Bottom of the lowest band, from local energies, in a base-centred monoclinic lattice with space group C2/m

A particle in the infinite continuum has H = −∇² + V, where

V = 0.6 C₁ + 0.3 C₂
C₁ = cos x cos y
C₂ = cos z

The coordinates are the phases bᵢ·r of the conventional cell's reciprocal basis, so ∇² = ∂x² + 0.5∂x∂z + 0.75∂y² + 2∂z², with energies in units of ħ²b₁²/2m. Reciprocal vectors G = (h, j, l) have integer entries with h + j even, and |G|² = h² + 0.5hl + 0.75j² + 2l². Bound the least energy E₀, which is measured from V's mean.

Bounds are rounded outwards (lower ones down, upper ones up). Percentages come from the printed numbers.

Term by term, V ≥ v = −(0.6×1 + 0.3×1) = −0.9. To improve on E₀ ≥ −0.9, write H = (∇ + ∇S)†·(∇ + ∇S) + ε, with S real and periodic. Here ε = V + ∇²S − |∇S|² is the local energy of exp(−S). The first term is nonnegative and annihilates exp(−S), so min ε ≤ E₀ ≤ max ε (Barta).

Build S from C₁ and C₂. Each symmetrized wave C below has −∇²C = tC, so its coefficient in ∇Cᵢ·∇Cⱼ is that in CᵢCⱼ times (tᵢ + tⱼ − t)/2.

wave | t | size at most
C₁ | 1.75 | 1
C₂ | 2 | 1
C₃ = cos 2y | 3 | 1
C₄ = cos(x − z) cos y | 3.25 | 1
C₅ = cos 2x | 4 | 1
C₆ = cos(x + z) cos y | 4.25 | 1
C₇ = cos 2x cos 2y | 7 | 1
C₈ = cos 2z | 8 | 1

C₁² = 1/4 + (1/4) C₃ + (1/4) C₅ + (1/4) C₇, so |∇C₁|² = 7/16 + (1/16) C₃ − (1/16) C₅ − (7/16) C₇
C₁C₂ = (1/2) C₄ + (1/2) C₆, so ∇C₁·∇C₂ = (1/8) C₄ − (1/8) C₆
C₂² = 1/2 + (1/2) C₈, so |∇C₂|² = 1 − C₈

For S = s₁C₁ + s₂C₂, ε has mean −0.4375 s₁² − s₂², and its terms include C₁ times 0.6 − 1.75 s₁ and C₂ times 0.3 − 2 s₂.

The coefficients 12/35 and 0.15 would make ∇²S cancel V. Tuned for a term-by-term estimate, S = 0.34 C₁ + 0.15 C₂ gives
ε = −0.073075 + 0.005 C₁ − 0.007225 C₃ − 0.01275 C₄ + 0.007225 C₅ + 0.01275 C₆ + 0.050575 C₇ + 0.0225 C₈.
The waves add up to at most 0.11803 in size, so E₀ ≥ −0.1912.

Tuned for the true minimum, S = 0.3 C₁ + 0.14 C₂ gives
ε = −0.058975 + 0.075 C₁ + 0.02 C₂ − 0.005625 C₃ − 0.0105 C₄ + 0.005625 C₅ + 0.0105 C₆ + 0.039375 C₇ + 0.0196 C₈.
At (π/2, 0, π/2), ε ≈ −0.1502, and subdivision proves −0.1662 ≤ ε ≤ 0.096 everywhere.

Since min ε is concave in S, it can be maximized numerically, and then proved by subdivision. The listed waves join S in order of their terms' sizes in the last ε above. The shortfall is measured from the upper end of −0.073103 ≤ E₀ ≤ −0.073102, which Ritz's method and a Schur complement give in 680 fully symmetric functions (the ground state is positive, so it has that symmetry).

waves in S | rounded coefficients of C₁, C₂ | E₀ ≥ | relative shortfall | time
C₁ and C₂ | 0.30, 0.13 | −0.1658 | 127% | 71 ms
+ C₇, C₈ | 0.33, 0.15 | −0.1007 | 38% | 0.1 s
+ C₃, C₄, C₅, C₆ | 0.34, 0.15 | −0.0804 | 10% | 0.2 s
+ 8 more from the previous row's ε | 0.34, 0.15 | −0.0743 | 1.6% | 0.5 s
+ 16 more from the previous row's ε | 0.34, 0.15 | −0.07322 | 0.16% | 1.1 s

Add one wave to C₁ and C₂ and optimize again. C₃ with a rounded coefficient of −0.0069 gives E₀ ≥ −0.1455 (removing 22% of the shortfall), C₄ with −0.0061 gives −0.1465 (21%), C₅ with 0.0053 gives −0.1456 (22%), C₆ with 0.0048 gives −0.1466 (21%), C₇ with 0.0085 gives −0.1187 (51%) and C₈ with 0.0036 gives −0.1429 (25%).

Second-order perturbation theory gives −0.6²×(1/4)/1.75 − 0.3²×(1/2)/2 ≈ −0.07393, which is provably too low, by about 1.1% of |E₀|.